Hydrogen in a quarter ball with a Robin wall: Temple and Lehmann bounds

In atomic units, H = −½∇² − 1/r acts in the 3D continuum region r < 2, 0 < φ < π/2, with ∂ψ/∂r = −2ψ at r = 2 and ψ = 0 on the flat part of the boundary. Enclose E, the lowest level with the angular factor sin²θ sin 2φ. Levels are counted within that sector.

Bounds, including intermediate ones, are rounded outwards (lower ones down, upper ones up). Gaps and percentages come from the printed numbers.

If E < ρ ≤ E₂, the second level, then (H − E)(H − ρ) ≥ 0. That gives Temple's E ≥ ⟨H⟩ − variance/(ρ − ⟨H⟩) whenever ⟨H⟩ < ρ. A polynomial with one node whose local energy Hψ/ψ is proved to exceed 6.76 shows that E₂ does too. Rounding down, take ρ = 6.7.

The angular factor is an eigenfunction of the angular Laplacian with eigenvalue −6. Put r = 2x and write the radial function as r² f(x). On 0 < x < 1,
  Hf = [−x f″ − 6f′ − 4f]/(8x).
The measure is x⁶ dx, and f needs f′(1) = −6f(1). The first three basis functions are
  f₁ = 7 − 6x,  Hf₁ = 1/x + 3
  f₂ = 8x − 7x²,  Hf₂ = −6/x + 33/4 + (7/2)x
  f₃ = 9x² − 8x³,  Hf₃ = −63/4 + (39/2)x + 4x²
i, j | ⟨fᵢ, fⱼ⟩ | ⟨fᵢ, Hfⱼ⟩ | ⟨Hfᵢ, Hfⱼ⟩
1, 1 | 1/2 | 89/84 | 87/35
1, 2 | 19/45 | 157/168 | 1413/560
2, 2 | 181/495 | 559/630 | 30271/10080
1, 3 | 4/11 | 301/360 | 859/336
2, 3 | 53/165 | 553/660 | 3743/1120
3, 3 | 41/143 | 136/165 | 6971/1760

Alone, f₁ has ⟨H⟩ = 89/42 ≈ 2.119 and variance 0.4811. Subtracting 0.4811/4.581 ≈ 0.105 gives E ≥ 2.014.
The 2×2 secular equation 6496ε² − 59760ε + 95205 = 0 has roots 2.0499 and 7.1497 (rounded up), so E ≤ 2.0499. Lehmann's vector, which maximizes the Temple bound, is near
  f = 7f₁ − 4f₂ = 49 − 74x + 28x²,
  Hf = 31/x − 12 − 14x,
with ⟨H⟩ = 190993/92946 ≈ 2.05488 and variance 0.03469. Subtracting 0.03469/4.645 ≈ 0.00747 gives E ≥ 2.04741.
The 3×3 secular equation ε³ − 24.18503ε² + 149.7280ε − 213.8505 ≈ 0 has roots 2.0490, 6.8103 and 15.326 (rounded up), so E ≤ 2.0490. Lehmann's vector is near
  f = 4f₁ + f₂ − 2f₃ = 28 − 16x − 25x² + 16x³,
  Hf = −2/x + 207/4 − (71/2)x − 8x²,
with ⟨H⟩ ≈ 2.053399 and variance 0.02231. Subtracting 0.02231/4.647 ≈ 0.004801 gives E ≥ 2.04859.

More polynomials close the gap, which is given relative to Δ = E₂ − E ≈ 4.72:
functions | Ritz upper | Temple with Ritz's vector | Lehmann lower | gap/Δ | seconds
1 | 2.12 | 2.01 | 2.01 | 0.023 | 0.001
2 | 2.0499 | 2.0469 | 2.0476 | 4.9e-4 | 0.002
3 | 2.04891 | 2.04825 | 2.04861 | 6.4e-5 | 0.003
4 | 2.0487969 | 2.0487949 | 2.0487954 | 3.2e-7 | 0.005
6 | 2.04879664096 | 2.04879664069 | 2.04879664072 | 5.1e-11 | 0.006

At ρ = 6.7, raising the lower bound from 2.04861 to 2.04879664072 closes 62% of the 3-function gap.

The sector's lowest level of H + g/r is concave in g, with slope ⟨1/r⟩. Local-energy bounds put it above 2.11910 at g = 0.1, above 1.97834 at g = −0.1 and below 2.04880 at g = 0. The two chords give 0.7030 ≤ ⟨1/r⟩ ≤ 0.7046.